Closed-form bounds for a 12-site piece of the square lattice in the Hubbard model

The sites, with one orbital each, lie on a square grid:

     1
 2   3   4   5   6
     7       8   9
    10  11  12

The 13 nearest-neighbour bonds are 2–3–4–5–6, 8–9, 10–11–12, 1–3, 3–7, 5–8, 6–9, 7–10 and 8–12. The Hamiltonian is H = −t Σ hᵢⱼ + U Σ nᵢ↑nᵢ↓, where hᵢⱼ = Σσ (c†ᵢσ cⱼσ + h.c.) hops along a bond. Here t = 1 and U = 2, so energies are in units of t.

We bracket E₀, the lowest energy of this finite lattice model with 12 electrons, from the bond graph and its spectrum. Working figures are rounded, while bounds come from interval arithmetic.

Bounds are rounded outwards (lower ones down, upper ones up), and working figures to the nearest. Gaps and percentages come from the printed bounds.

The graph is bipartite, with the seven sites 1, 2, 4, 6, 7, 8 and 11 on one sublattice and five on the other, so by Lieb's theorem the ground state has spin 1. Its adjacency matrix A has two zero eigenvalues, and the others are ±x, where y = x² solves y⁵ − 13y⁴ + 57y³ − 97y² + 54y − 9 = 0. So x = 2.3910, 1.9925, 1.5778, 0.7167 and 0.5569. Dropping the repulsion gives E₀ ≥ −2Σx ≥ −14.470.

At half filling the repulsion equals Σ(nᵢ − 1)². Shared equally among each site's bonds, it leaves 13 dimers, whose lowest states are singlets at w/2 − √(w²/4 + 4), with w the mean of 2/degree over the two ends.

degrees | bonds | w | energy ≥
1 and 4 | 2 | 5/4 | −1.4704
2 and 2 | 4 | 1 | −1.5616
2 and 3 | 4 | 5/6 | −1.6263
2 and 4 | 2 | 3/4 | −1.6599
3 and 3 | 1 | 2/3 | −1.6943

These add up to −20.7065, worse than dropping the repulsion. Give each site all of its repulsion and half of each hop. Its d neighbours act as one orbital with hopping √d/2, so that star's lowest energy is 0.5 − √(0.25 + d). With two of degree 1, seven of degree 2, two of degree 3 and one of degree 4, E₀ ≥ −2×0.6181 − 7×1.0000 − 2×1.3028 − 1.5616 = −12.4034.

Langer and Mattis's bound splits H − 6 by spin, into two copies of Tσ + 0.5Σsᵢ(nᵢσ − ½), where Tσ is one spin's hopping and sᵢ = 2nᵢ,−σ − 1 = ±1 is conserved. With s the diagonal matrix of those signs, each is at least −½tr√(A² + 0.25 − 0.5(As + sA)). Changing sign on one sublattice reverses only the last term, so by concavity it can be dropped:
E₀ ≥ 6 − tr√(A² + 0.25) ≈ 6 − 2(2.4427 + 2.0543 + 1.6551 + 0.8739 + 0.7484) − 2×0.5 = −10.5488, and the certified bound is E₀ ≥ −10.549.

For upper bounds, let the two spins fill the negative levels of −A with opposite staggered potentials ±Δ. At Δ = 0.5, with ω = √(x² + Δ²), each eigenvalue ±x contributes −x²/ω to the hopping energy and Δ/ω to the total staggered moment.

x | eigenvalues | ω | x²/ω | Δ/ω
2.3910 | 2 | 2.4427 | 2.3404 | 0.2047
1.9925 | 2 | 2.0543 | 1.9326 | 0.2434
1.5778 | 2 | 1.6551 | 1.5041 | 0.3021
0.7167 | 2 | 0.8739 | 0.5878 | 0.5721
0.5569 | 2 | 0.7484 | 0.4144 | 0.6681
0.0000 | 2 | 0.5000 | 0.0000 | 1.0000

The hopping energy is −13.5586, and the moment per site is m = 0.49840. Each site's double occupancy is (1 − mᵢ²)/4, and uneven moments only lower the total, so this spin-density wave's repulsion is at most 6(1 − m²) ≈ 4.5096, and E₀ ≤ −9.048. A self-consistent unrestricted determinant reaches −9.165, with |n↑ − n↓| = 0.76 (1, 2), 0.53 (6), 0.48 (7, 9), 0.44 (4), 0.42 (8), 0.41 (11), 0.37 (5), 0.35 (12), 0.34 (10) and 0.25 (3) on the sites in brackets.

A product of singlets puts the two-electron ground state on 3–7, 4–5, 6–9, 8–12 and 10–11 (1 − √5 = −1.2361 each), and leaves one electron on each of sites 1 and 2. The other eight bonds average to zero, so E₀ ≤ −6.180.

With the unrestricted determinant, −10.549 ≤ E₀ ≤ −9.165, a gap of 15% of that state's binding energy from separate sites. Redoing the closed-form constructions at other U gives:

U | E₀ ≥ | ≤ spin-density wave | ≤ product of singlets | gap to the best of these
0.5 | −13.294 | −13.021 | −8.827 | 2.1%
1 | −12.259 | −11.602 | −7.807 | 5.7%
4 | −8.128 | −5.774 | −4.142 | 41%
8 | −5.377 | −3.148 | −2.360 | 71%
16 | −3.063 | −1.611 | −1.231 | 90%